Lower bounds from smaller clusters, for charges (−3, −2, +6, −1) of masses (5, 2, 1.5, 1)

Four point charges move in continuous three-dimensional space, with H = Σ pᵢ²/2mᵢ + Σᵢ<ⱼ qᵢqⱼ/rᵢⱼ and ħ = 1. Particles 1 to 4 have charges −3, −2, +6, −1 and masses 5, 2, 1.5, 1. E is the bottom of the spectrum, at zero total momentum. Labels such as 13 name groups of particles. Bound E by splitting H.

Bounds are rounded outwards (lower ones down, upper ones up), with each ν in the sums over pairs rounded down. Gaps, and percentages of them, come from the printed numbers.

If H is split into pieces, E is at least the sum of their ground energies. An attraction −g/r with kinetic energy νk²/2, where the momentum k is conjugate to the separation, has the ground energy −g²/(2ν). An isolated pair has ν = 1/mᵢ + 1/mⱼ:
attracting pairs | g | ν | energy alone
13 | 18 | 13/15 | −186.9
23 | 12 | 7/6 | −432/7
34 | 6 | 5/3 | −10.8

Drop the repulsions (12, 14, 24) and divide each particle's kinetic energy equally among its attractions. Rounded down, the pairs get ν₁₃ = 0.4222; ν₂₃ = 13/18; ν₃₄ = 11/9, so E ≥ −½[324/0.4222 + 144/(13/18) + 36/(11/9)] ≥ −498.13. Better, particle 3 gives 0.93 to 13 and 0.07 to 23. Then ν₁₃ = 0.82; ν₂₃ = 0.5466; ν₃₄ = 1, and E ≥ −½[324/0.82 + 144/0.5466 + 36/1] ≥ −347.29.

At zero total momentum p₁ can be eliminated, and any combination Σcₙpₙ with cⱼ − cᵢ = 1 (and c₁ = 0) is conjugate to the separation of i and j. A semidefinite program picks
k₁₃ = 0.43p₂ + p₃ + 0.32p₄, ν₁₃ = 0.819
k₂₃ = −0.78p₂ + 0.22p₃ − 0.11p₄, ν₂₃ = 0.89
k₃₄ = 0.01p₂ − 0.04p₃ + 0.96p₄, ν₃₄ = 1.185
To three decimals, Σνk² is 0.693p₂² + 0.864p₃² + 1.187p₄² + 0.398p₂·p₃ + 0.401p₂·p₄ + 0.39p₃·p₄, and twice the kinetic energy is 0.7p₂² + 0.867p₃² + 1.2p₄² + 0.4p₂·p₃ + 0.4p₂·p₄ + 0.4p₃·p₄. Unrounded, the latter minus the former is positive semidefinite. So E ≥ −½[324/0.819 + 144/0.89 + 36/1.185] ≥ −293.90.

A triple can also keep part of a repulsion. Each takes a positive part of the kinetic form, which fixes its three ν (rounded here, with their shares of the isolated values; the rest of each is spent in triples that lack that pair). Its energy is at least inf (hφ)/φ for its Hamiltonian h and any φ > 0 (Barta). Here log φ is a polynomial of 255 terms in compactified distances, and Bernstein expansions verify the infimum. With optimized shares:
123: potential −16.92/r₁₃ − 11.04/r₂₃ + 6/r₁₂, with ν₁₃ = 0.8144 (94%), ν₂₃ = 1.0456 (90%), ν₁₂ = 0.5927 (85%). Its pair 13 alone would have −175.8, and the triple is above −198.151.
134: potential −1.08/r₁₃ − 3.42/r₃₄ + 3/r₁₄, with ν₁₃ = 0.05160 (6.0%), ν₃₄ = 0.50705 (30%), ν₁₄ = 0.40147 (33%). Its pair 34 alone would have −11.53, and the triple is above −11.827.
234: potential −0.96/r₂₃ − 2.58/r₃₄ + 2/r₂₄, with ν₂₃ = 0.1094 (9.4%), ν₃₄ = 0.7376 (44%), ν₂₄ = 0.6482 (43%). Its pair 34 alone would have −4.512, and the triple is above −4.554.
So E ≥ −198.151 − 11.827 − 4.554 ≥ −214.54.

From above, 200 correlated Gaussians give E ≤ −213.37, in ball arithmetic. Relative to that energy:
pieces | E ≥ | gap | seconds
pairs, equal shares | −498.13 | 133% | –
pairs, tuned shares | −347.29 | 63% | –
pairs, mixed momenta | −293.90 | 38% | 0.02
triples | −214.54 | 0.55% | 52
Thus −214.54 ≤ E ≤ −213.37, from the row for triples. Triples close 99% of the gap that pairs leave.

The rest is uncertified. The triples' own trial energies add up to −213.58, so up to about 82% of their gap comes from bounding them, and the rest from the splitting. With the repulsions dropped, the best triples would give about −288. In the Gaussian state the repulsion is 44.8 (12), 2.93 (14) and 1.90 (24), or 62% of the pairs' gap of 80.53. Each triple's mean in that state exceeds its bound. The last column is the loss, relative to |E|, of the best splitting without that triple and its copies.
triple | mean | excess, over all copies | loss without it
123 | −197.566 | 0.585 | 30%
134 | −11.425 | 0.402 | 3.6%
234 | −4.382 | 0.172 | 1.6%

The relaxations' optimal ⟨1/r⟩, beside the Gaussian state's:
pairs | coupling | pairs' optimum | triples' optimum | Gaussians
12 | +6 | dropped | 7.4 | 7.46
13 | −18 | 22.0 | 21 | 20.7
14 | +3 | dropped | 1.2 | 0.976
23 | −12 | 13.5 | 8.2 | 8.20
24 | +2 | dropped | 1.1 | 0.949
34 | −6 | 5.06 | 1.2 | 0.977